Sobolev-type inequalities for a quadratic-plus-quartic potential in three dimensions

(a) A particle in three dimensions has H = −∇² + V with V = r⁴/2 + r²/2 (ħ²/2m = 1). E₀ is its lowest energy with angular momentum ℓ = 1. Bound E₀ from below by integrals over the classically allowed region.
(b) As in (a), with ℓ = 2.

Bounds are rounded outwards (lower ones down, upper ones up), and integrals are rounded up. Gaps and percentages come from the rounded numbers as printed.

(a) Writing ψ = rYf(r), with Y a spherical harmonic, makes f a radial function in 5 dimensions, with ∇²f = f″ + 4f′/r and weight r⁴.

On the line, a well −v binds with energy at most κ², where κ^(2p − 1) = Cₚ∫vᵖ, C₁ = 1/2, C₂ = 3/16 and C₃ = 5/36 (Keller's sharp form of Sobolev's inequality). In the variable ln r, H ≥ μ says that the well r²(μ − V) binds with κ ≤ 3/2. V increases, so for μ = V(R) it is enough that Cₚ∫r^(2p − 1)(μ − V)ᵖ dr over (0, R) is at most (3/2)^(2p − 1).

With r = Rs, μ − V = a(1 − s⁴) + b(1 − s²), where a = R⁴/2 and b = R²/2. Let Iₚ = ∫r^(2p − 1)(μ − V)ᵖ over (0, R).

I₁ = R²(a/3 + b/4) = R⁶/6 + R⁴/8. At R = 1.54, with each term rounded up, that is at most 2.224 + 0.704 = 2.928, within the allowed 3, so E₀ ≥ (1/2)·1.54⁴ + (1/2)·1.54² > 3.998.

I₂ = R⁴(a²/12 + 7ab/60 + b²/24) = R¹²/48 + 7R¹⁰/240 + R⁸/96. At R = 1.69, with each term rounded up, that is at most 11.31 + 5.55 + 0.7 = 17.56, within the allowed 18, so E₀ ≥ (1/2)·1.69⁴ + (1/2)·1.69² > 5.506.

I₃ = R⁶(8a³/315 + 29a²b/560 + ab²/28 + b³/120) = R¹⁸/315 + 29R¹⁶/4480 + R¹⁴/224 + R¹²/960. At R = 1.65, with each term rounded up, that is at most 26.09 + 19.54 + 4.95 + 0.43 = 51.01, within the allowed 2187/40, so E₀ ≥ (1/2)·1.65⁴ + (1/2)·1.65² > 5.067.

Upper bound. The mean energy of any trial state is at least E₀. The state f = e^(−ar²/2) has ⟨rⁿ⁺²⟩/⟨rⁿ⟩ = (n + 5)/(2a), and kinetic energy 5a/2. So ⟨H⟩ = 5a/2 + 35/(8a²) + 5/(4a), which has a minimum near a = 1.63, and a = 5/3 gives E₀ ≤ 25/6 + 63/40 + 3/4 = 779/120 < 6.492.

A more flexible state does better. Take f = (1 + 3r²/4)φ with φ = e^(−9r²/8), so that f′/φ = −27r³/16 − 3r/4. Averaging over the normalized φ², ⟨rⁿ⁺²⟩/⟨rⁿ⟩ = 2(n + 5)/9, so ⟨r²⟩ = 10/9, ⟨r⁴⟩ = 140/81, ⟨r⁶⟩ = 280/81 and ⟨r⁸⟩ = 6160/729. Then
  norm = ⟨9r⁴/16 + 3r²/2 + 1⟩ = 35/36 + 5/3 + 1 = 131/36
  kinetic = ⟨729r⁶/256 + 81r⁴/32 + 9r²/16⟩ = 315/32 + 35/8 + 5/8 = 475/32
  potential = ⟨9r⁸/32 + 33r⁶/32 + 5r⁴/4 + r²/2⟩ = 385/162 + 385/108 + 175/81 + 5/9 = 935/108
and E₀ ≤ (475/32 + 935/108)/(131/36) = 155/24 < 6.459.

So 5.506 ≤ E₀ ≤ 6.459, a gap of 15% of the height above the bottom of the well. Numerically (uncertified) E₀ ≈ 6.4508. On the same scale the lower bounds 3.998, 5.506 and 5.067 miss it by 38%, 15% and 21%, and the upper bounds 6.492 and 6.459 by 0.64% and 0.13%.

(b) Writing ψ = r²Yf(r), with Y a spherical harmonic, makes f a radial function in 7 dimensions, with ∇²f = f″ + 6f′/r and weight r⁶.

In the variable ln r, H ≥ μ says that the well r²(μ − V) binds with κ ≤ 5/2. V increases, so for μ = V(R) it is enough that Cₚ∫r^(2p − 1)(μ − V)ᵖ dr over (0, R) is at most (5/2)^(2p − 1).

With r = Rs, μ − V = a(1 − s⁴) + b(1 − s²), where a = R⁴/2 and b = R²/2.

I₁ = R²(a/3 + b/4) = R⁶/6 + R⁴/8. At R = 1.65, with each term rounded up, that is at most 3.364 + 0.927 = 4.291, within the allowed 5, so E₀ ≥ (1/2)·1.65⁴ + (1/2)·1.65² > 5.067.

I₂ = R⁴(a²/12 + 7ab/60 + b²/24) = R¹²/48 + 7R¹⁰/240 + R⁸/96. At R = 1.935, with each term rounded up, that is at most 57.41 + 21.47 + 2.05 = 80.93, within the allowed 250/3, so E₀ ≥ (1/2)·1.935⁴ + (1/2)·1.935² > 8.881.

I₃ = R⁶(8a³/315 + 29a²b/560 + ab²/28 + b³/120) = R¹⁸/315 + 29R¹⁶/4480 + R¹⁴/224 + R¹²/960. At R = 1.92, with each term rounded up, that is at most 399.2 + 220.8 + 41.4 + 2.7 = 664.1, within the allowed 5625/8, so E₀ ≥ (1/2)·1.92⁴ + (1/2)·1.92² > 8.637.

Upper bound. The state f = e^(−ar²/2) has ⟨rⁿ⁺²⟩/⟨rⁿ⟩ = (n + 7)/(2a), and kinetic energy 7a/2. So ⟨H⟩ = 7a/2 + 63/(8a²) + 7/(4a), which has a minimum near a = 1.75, and a = 5/3 gives E₀ ≤ 35/6 + 567/200 + 21/20 = 5831/600 < 9.719.

A more flexible state does better. Take f = (1 + 3r²/4)φ with φ = e^(−9r²/8), so that f′/φ = −27r³/16 − 3r/4. Averaging over the normalized φ², ⟨rⁿ⁺²⟩/⟨rⁿ⟩ = 2(n + 7)/9, so ⟨r²⟩ = 14/9, ⟨r⁴⟩ = 28/9, ⟨r⁶⟩ = 616/81 and ⟨r⁸⟩ = 16016/729. Then
  norm = ⟨9r⁴/16 + 3r²/2 + 1⟩ = 7/4 + 7/3 + 1 = 61/12
  kinetic = ⟨729r⁶/256 + 81r⁴/32 + 9r²/16⟩ = 693/32 + 63/8 + 7/8 = 973/32
  potential = ⟨9r⁸/32 + 33r⁶/32 + 5r⁴/4 + r²/2⟩ = 1001/162 + 847/108 + 35/9 + 7/9 = 6055/324
and E₀ ≤ (973/32 + 6055/324)/(61/12) < 9.658.

So 8.881 ≤ E₀ ≤ 9.658, a gap of 8.1% of the height above the bottom of the well. Numerically (uncertified) E₀ ≈ 9.6490. On the same scale the lower bounds 5.067, 8.881 and 8.637 miss it by 47%, 8.0% and 10%, and the upper bounds 9.719 and 9.658 by 0.73% and 0.093%.